The occupation of 19a′ in chloroform from energy bounds alone

Chloroform, CHCl₃, has the SMILES ClC(Cl)Cl, whose order numbers its heavy atoms. The conformer taken has these (x, y, z) in Å and their images under x → −x: Cl1 (1.45, −0.44, −0.84), C2 (0, 0.11, 0), Cl4 (0, −0.44, 1.67), H on C2 (0, 1.20, 0). Ĥ is the Coulomb Hamiltonian of 8 electrons (50 more are frozen) in 8 orbitals: 17a′² 10a″² 18a′² 11a″² of Hartree–Fock (RHF) in cc-pVDZ, and the span of their 4 most occupied MP2 natural virtuals. Its rounded integrals define a finite-basis problem, not the continuum one. Energies are in mEh, with totals counted from E(RHF) = −1416.938 Eh. The Fock levels are 17a′ −467 (44% on Cl4), 10a″ −466, 18a′ −465 (30% on Cl4), 11a″ −449, 19a′ 405, 20a′ 722, 12a″ 723 and 13a″ 950. Percentages are uncertified weights of orbitals on atoms and, below, of vectors in excitations i → a of the RHF determinant (only the largest are listed).

ψ is the lowest of 900 ¹A′ states (in Cs), and A is the occupation of 19a′, the number of electrons in that orbital. Operators are projected on these states. Enclose ⟨A⟩ in ψ from the concavity of the lowest energy of Ĥ + λA, using a sharp floor under the second level and these trial states, found anew at each λ in fixed orbitals: configuration interaction truncated by excitation rank. Bounds are rounded outwards. Widths are taken from the printed bounds; other table entries, intermediate steps and diagnostics use unrounded values.

As exceptions, the worked example's bounds on ⟨A⟩, its δ, each λ* and ratios quoted in the text come from the printed numbers. The Ritz bound U is rounded up, and Temple's L down.

The RHF value is 0. A's spectrum lies between A₋ = 0 and A₊ = 2. With ψ as a trial state, the lowest ¹A′ level of Ĥ + λA obeys E₀(λ) ≤ E₀(0) + λ⟨A⟩. So ⟨A⟩ is enclosed by a Ritz bound U ≥ E₀(0) and Temple's L = E − σ²/(β − E) ≤ E₀(±λ), where E and σ are a trial state's mean energy and spread. β is the second level (at λ = 0, 98% 18a′ → 19a′) rounded down, and is proved by an untimed Cholesky factorization after lifting the lowest state. λ is in mEh.

CISDT (289 functions) has U = −11.065. At λ = 200, L = −10.4555 − 11.781²/(804 + 10.4555) ≈ −10.626, so ⟨A⟩ ≥ (−10.626 + 11.065)/200 ≈ 0.0021. At λ = −200, L = −12.0777 − 13.920²/(401 + 12.0777) ≈ −12.547, so ⟨A⟩ ≤ (−11.065 + 12.547)/200 ≈ 0.0075.
λ | E | σ | β | L | ⟨A⟩
−1000 | −835.827 | 83.5 | −822 | −1339.995 | ≤ 1.3290
−500 | −17.594 | 23.2 | 84 | −22.905 | ≤ 0.0237
−200 | −12.078 | 13.9 | 401 | −12.547 | ≤ 0.0075
−100 | −11.496 | 13.1 | 502 | −11.832 | ≤ 0.0077
−50 | −11.266 | 12.8 | 553 | −11.557 | ≤ 0.0099
0 | −11.065 | 12.5 | 603 | −11.322 | –
50 | −10.887 | 12.3 | 653 | −11.116 | ≥ −0.0011
100 | −10.728 | 12.1 | 703 | −10.934 | ≥ 0.0013
200 | −10.455 | 11.8 | 804 | −10.626 | ≥ 0.0021
500 | −9.870 | 11.1 | 895 | −10.007 | ≥ 0.0021
1000 | −9.290 | 10.5 | 897 | −9.412 | ≥ 0.0016

Summed over excited states, the uncertified curvature −E₀″(0) is χ = 2×0.0232²/1174 (53% 11a″² → 19a′²) + 2×0.0665²/1321 (31% 17a′² → 19a′²) + 2×0.0126²/1502 (25% 18a′ 11a″ → 19a′ 12a″) + 2×0.0148²/1514 (48% 17a′ 11a″ → 19a′ 12a″) + … ≈ 9.42×10⁻⁶. If the uncertainty δ = U − L(0) = 0.257 and χ stayed constant, ±λ would give a width of 2δ/λ + χλ, which is least, 0.0044, at λ* = √(0.514/(9.42×10⁻⁶)) ≈ 230. Of the actual 0.0054, rounding aside, about 52% comes from the errors of L, 39% from curvature and the rest from the error of U. Upper bounds E cannot replace L: doing so at λ = ±5 would claim [0.003753, 0.003799], and miss the true 0.003825.

For each trial space, trying round λ in a range set by λ*, the excitation gap and A's spread, and with the width in units of 0.00383, the distance from RHF's 0 to the uncertified true 0.00383:
trial | dimension | ms each | δ | λ* | best λ tried | lower | upper | width
RHF | 1 | <0.1 | 35 | 2700 | 5000, −200 | A₋ | 0.26 | 68
CISD | 81 | 0.5 | 0.31 | 260 | 500, −200 | 0.0020 | 0.0080 | 1.6
CISDT | 289 | 3 | 0.26 | 230 | ±200 | 0.0021 | 0.0075 | 1.4
CISDTQ | 611 | 19 | 0.00070 | 12 | ±10 | 0.00371 | 0.00395 | 0.063
CISDTQ5 | 819 | 51 | 0.00046 | 9.9 | ±10 | 0.00373 | 0.00393 | 0.052

From CISDT to CISDTQ5, δ shrinks 570-fold and the width 27-fold. The largest changes of occupation from RHF are 17a′ −0.004, 10a″ −0.004, 19a′ +0.004, 20a′ +0.003 and 12a″ +0.003 (uncertified).